Local energies of the spin-1 XY chain with single-ion anisotropy

Each site n ∈ ℤ has a spin Sₙ of length 1 (ħ = 1), and

H = Σₙ [SˣₙSˣₙ₊₁ + 0.25 [SʸₙSʸₙ₊₁ + (Sᶻₙ)²]].

Bound the ground-state energy per site, e, by Barta's inequality with Jastrow functions.

Bounds are rounded outwards (lower ones down, upper ones and ⟨H⟩ up). Gaps come from the printed bounds.

Turning S₁, S₃, … by π about z leaves no positive off-diagonal element. The ground state is then nonnegative, so for any ψ > 0, e is an average of the local energy Hψ/ψ per site over configurations, and at least its minimum. For spins of length s and z component m, put ψ = φ Π √binomial(2s, s + m). A step from m to m ± 1 then contributes s ∓ m in place of a square root. In patterns, +, 0 and − are m = 1, 0 and −1.

For φ = 1 the local energy is −0.5 on the repeated pattern +, −1 on 0, −0.875 on +0, −0.75 on ++0, −11/12 on +00 and −0.9375 on +0+−, and a search of all patterns finds nothing lower than −1.

For φ = Πₙ u^((Sᶻₙ)²) v^(SᶻₙSᶻₙ₊₁), lowering Sᶻₙ and lowering Sᶻₙ₊₁ multiplies φ by u^(−2Sᶻₙ − 2Sᶻₙ₊₁ + 2) v^(−Sᶻₙ₋₁ − Sᶻₙ − Sᶻₙ₊₁ − Sᶻₙ₊₂ + 1); lowering Sᶻₙ and raising Sᶻₙ₊₁, by u^(−2Sᶻₙ + 2Sᶻₙ₊₁ + 2) v^(−Sᶻₙ₋₁ + Sᶻₙ − Sᶻₙ₊₁ + Sᶻₙ₊₂ − 1) (with the values before the move).

pattern | local energy | at u = 15/16, v = 14/15
+ | 0.25 − 0.75u⁻²v⁻³ | −0.7996
0 | −0.625u²v⁻¹ − 0.375u²v | −0.8962
+0 | 0.125 − 0.375v⁻¹ − 0.625v | −0.8601
+− | 0.25 − 1.25u⁻²v³ | −0.9063
+0− | −0.25 − (5/12)u⁻²v − 0.25v² | −0.91025
++−− | 0.25 − 0.625u⁻²v⁻¹ − 0.375u⁻²v | −0.9101

Each piece of the local energy depends on at most four consecutive spins, so a configuration is a path through overlapping words, and the lowest is a cycle. The table shows a few, including the lowest from a search of them all, the pattern +0−, so e ≥ −0.9103.

A matrix-product state of bond dimension 16 gives e ≤ −0.88441. Each row below optimizes one factor for every product of z components of its type and of even degree. The factors printed above were simplified, so a row of the same type can do better. A gap is the distance to −0.88441 as a fraction of that bound's depth below the infinite-temperature energy of 1/6.

products | factors | e ≥ | gap | some lowest patterns | ⟨H⟩ in ψ | time
one site | 1 | −1 | 11% | 0, +− | −0.87499 | 0.01 s
pairs, distance ≤ 1 | 2 | −0.904 | 1.9% | 0, +−0, ++−− | −0.88411 | 0.01 s
pairs, distance ≤ 2 | 3 | −0.8932 | 0.84% | +, 0, +− | −0.88437 | 0.02 s
pairs, distance ≤ 3 | 4 | −0.8929 | 0.81% | +, 0, +− | −0.88437 | 0.05 s
pairs, distance ≤ 4 | 5 | −0.8919 | 0.71% | +, 0, +− | not computed | 0.5 s
degree ≤ 4, distance ≤ 2 | 8 | −0.8874 | 0.28% | +, 0, +− | −0.88440 | 0.03 s
degree ≤ 4, distance ≤ 3 | 17 | −0.88502 | 0.058% | 0, ++0, +0− | −0.88441 | 0.2 s

So local energies and that state give −0.88502 ≤ e ≤ −0.88441. The lower bound comes from the optimized factors of the row “degree ≤ 4, distance ≤ 3”, by a separate certificate that is not printed. For comparison, locally translation-invariant density matrices on four spins give e ≥ −0.88462 (0.06 s), a gap of 0.00021, which is 2.9 times narrower than the 0.00061 of local energies. Altogether, with those density matrices, −0.88462 ≤ e ≤ −0.88441.